One electron on the bare nuclei of C₃H₅N (SMILES C#CNC)

The 9 nuclei of C₃H₅N are fixed by this idealized Z-matrix, in bohr and degrees:
C1
C2 C1 2.25
N3 C2 2.75 C1 180
C4 N3 2.75 C2 115
H5 C1 2 C2 180
H6 N3 1.95 C2 113 C4 −130
H7 C4 2.05 N3 111 C2 −65
H8 C4 2.05 N3 110 C2 175
H9 C4 2.05 N3 111 C2 55
One nonrelativistic electron in ℝ³ has H = −½Δ − Σ Zᵢ/rᵢ in atomic units. We enclose the deepest levels of this ion, C₃H₅N²⁹⁺.

Bounds are rounded outwards (lower ones down, upper ones up). Percentages come from the printed numbers.

Near a nucleus Z, the other 8 attract by Φ + U₁ + U₂ + …, where the multipole Uₗ has the angular mean square (Mₗrˡ)²/(2l+1), so M₁ is the field. Its 1s level should be near e = −Z²/2 − Φ. Distances are shown rounded, but all sums use them unrounded.
C1: Φ = 6/2.25 + 7/5 + 6/6.65 + 1/2 + 1/6.04 + 1/6.94 + 1/8.52 + 1/6.75 ≈ 6.045, so e ≈ −24.045. The fields, 1.2 from C2, 0.28 from N3, 0.25 from H5, 0.14 from C4 and 4 more, combine to M₁ = 1.42; M₂ = 0.733 and M₃ = 0.186.
C2: Φ = 6/2.25 + 7/2.75 + 6/4.64 + 1/4.25 + 1/3.94 + 1/5.24 + 1/6.39 + 1/5.10 ≈ 7.538, so e ≈ −25.538. The fields, 1.2 from C1, 0.93 from N3, 0.28 from C4, 0.064 from H6 and 4 more, combine to M₁ = 0.199; M₂ = 0.928 and M₃ = 0.111.
N3: Φ = 6/5 + 2×6/2.75 + 1/7 + 1/1.95 + 2×1/3.98 + 1/3.95 ≈ 6.975, so e ≈ −31.475. The fields, 0.79 from C2, 0.79 from C4, 0.26 from H6, 0.24 from C1 and 4 more, combine to M₁ = 0.917; M₂ = 0.368 and M₃ = 0.233.
C4: Φ = 6/6.65 + 6/4.64 + 7/2.75 + 1/8.53 + 1/3.92 + 3×1/2.05 ≈ 6.577, so e ≈ −24.577. The fields, 0.93 from N3, 0.28 from C2, 0.24 from H7, 0.24 from H8 and 4 more, combine to M₁ = 1.10; M₂ = 0.286 and M₃ = 0.226.

Cutting space into disjoint balls and their exterior, with Neumann conditions, lowers every level. For a nucleus alone in a ball of radius d, the slopes of hydrogen's regular s and p solutions at Zd give floors, in units of Z²: N (d = 0.8) has its first two levels above −0.503×49 and −0.181×49; C (d = 0.9) has its first two levels above −0.504×36 and −0.183×36; H (d = 0.6) has no level under −2.557. In N3's ball the others attract by at most Σ Z/(distance − 0.8) ≈ 6/4.2 + 2×6/1.95 + 1/6.2 + 1/1.15 + 2×1/3.18 + 1/3.15, which rounds up to 9.6. The exterior's potential is harmonic, so it is lowest on some ball's surface. For each ball, here are that attraction, the floors under its first two levels, and the floor under the potential on its surface.
ball | others | first | second | surface
C1 | 8.8 | −27.0 | −15.4 | −15.5
C2 | 11.2 | −29.4 | −17.8 | −17.9
N3 | 9.6 | −34.3 | −18.5 | −18.4
C4 | 9.6 | −27.8 | −16.2 | −16.3
H6 (the worst H) | 10.8 | −13.4 | – | −12.5
So at most 4 levels lie under ρ = −18.5, set by N3's second level, and the ground energy is at least −34.3, against −450 for the united atom.

With that count, Temple's lower bound lies about σ²/(−18.5 − e) under the energy of a trial function with variance σ². A plain 1s has σ² ≈ M₁²/Z² + 9M₂²/2Z⁴ + 45M₃²/Z⁶. The factor 1 + Σ Uₗ(1/(lZ²) + r/((l+1)Z)), over l ≤ L, cancels those multipoles and gains about 9M₁²/4Z⁴ + 15M₂²/2Z⁶ + 525M₃²/8Z⁸.
C1: σ² ≈ 1.42²/36 + 0.733²/288 + 0.186²/1037 ≈ 0.058, and with every remainder bounded it is at most 0.059, costing 0.059/5.55 = 0.011. Polarizing gains 0.0035 + 8.6×10⁻⁵ + 1.4×10⁻⁶, and leaves σ² ≤ 0.0028, 0.00026, 0.00019 for L = 1, 2, 3.
C2: σ² ≈ 0.199²/36 + 0.928²/288 + 0.111²/1037 ≈ 0.0041, and with every remainder bounded it is at most 0.0043, costing 0.0043/7.04 = 0.00061. Polarizing gains 6.9×10⁻⁵ + 0.00014 + 4.8×10⁻⁷, and leaves σ² ≤ 0.0032, 4.3×10⁻⁵, 2.9×10⁻⁵ for L = 1, 2, 3.
N3: σ² ≈ 0.917²/49 + 0.368²/534 + 0.233²/2614 ≈ 0.017, and with every remainder bounded it is at most 0.018, costing 0.018/13.0 = 0.0014. Polarizing gains 0.00079 + 8.6×10⁻⁶ + 6.2×10⁻⁷, and leaves σ² ≤ 0.00029, 3.2×10⁻⁵, 6.6×10⁻⁶ for L = 1, 2, 3.
C4: σ² ≈ 1.10²/36 + 0.286²/288 + 0.226²/1037 ≈ 0.034, and with every remainder bounded it is at most 0.035, costing 0.035/6.08 = 0.0058. Polarizing gains 0.0021 + 1.3×10⁻⁵ + 2.0×10⁻⁶, and leaves σ² ≤ 0.00056, 0.00013, 5.9×10⁻⁵ for L = 1, 2, 3.

Lehmann's method treats the 4 functions together: if (H−λ)(H−ρ) is negative on the span of m of them, m levels lie between λ and ρ. Terms between sites are bounded by Cauchy–Schwarz. This and Ritz's upper bounds take 0.4 s of interval arithmetic. The table has each level's enclosure without polarization, its widths before rounding as L grows, and the best enclosure.
level | near | L=0 | widths at L=1, 2, 3 | best | width/Φ
1 | N3 | [−31.4768, −31.4753] | 2×10⁻⁵, 2×10⁻⁶, 5×10⁻⁷ | [−31.4761896, −31.4761890] | 9×10⁻⁶%
2 | C2 | [−25.53871, −25.53809] | 0.0005, 9×10⁻⁶, 7×10⁻⁶ | [−25.538313, −25.538305] | 0.0001%
3 | C4 | [−24.5832, −24.5774] | 9×10⁻⁵, 2×10⁻⁵, 1×10⁻⁵ | [−24.579581, −24.579571] | 0.0002%
4 | C1 | [−24.056, −24.044] | 0.0005, 5×10⁻⁵, 4×10⁻⁵ | [−24.04818, −24.04813] | 0.0008%

The C levels spread over at least 1.49, from C2 up to C1. To more digits C1's e is in [−24.0445220, −24.0445219], so level 4 lies between 0.00360 and 0.00366 below it. The balls' −34.3 was 9.0% too low.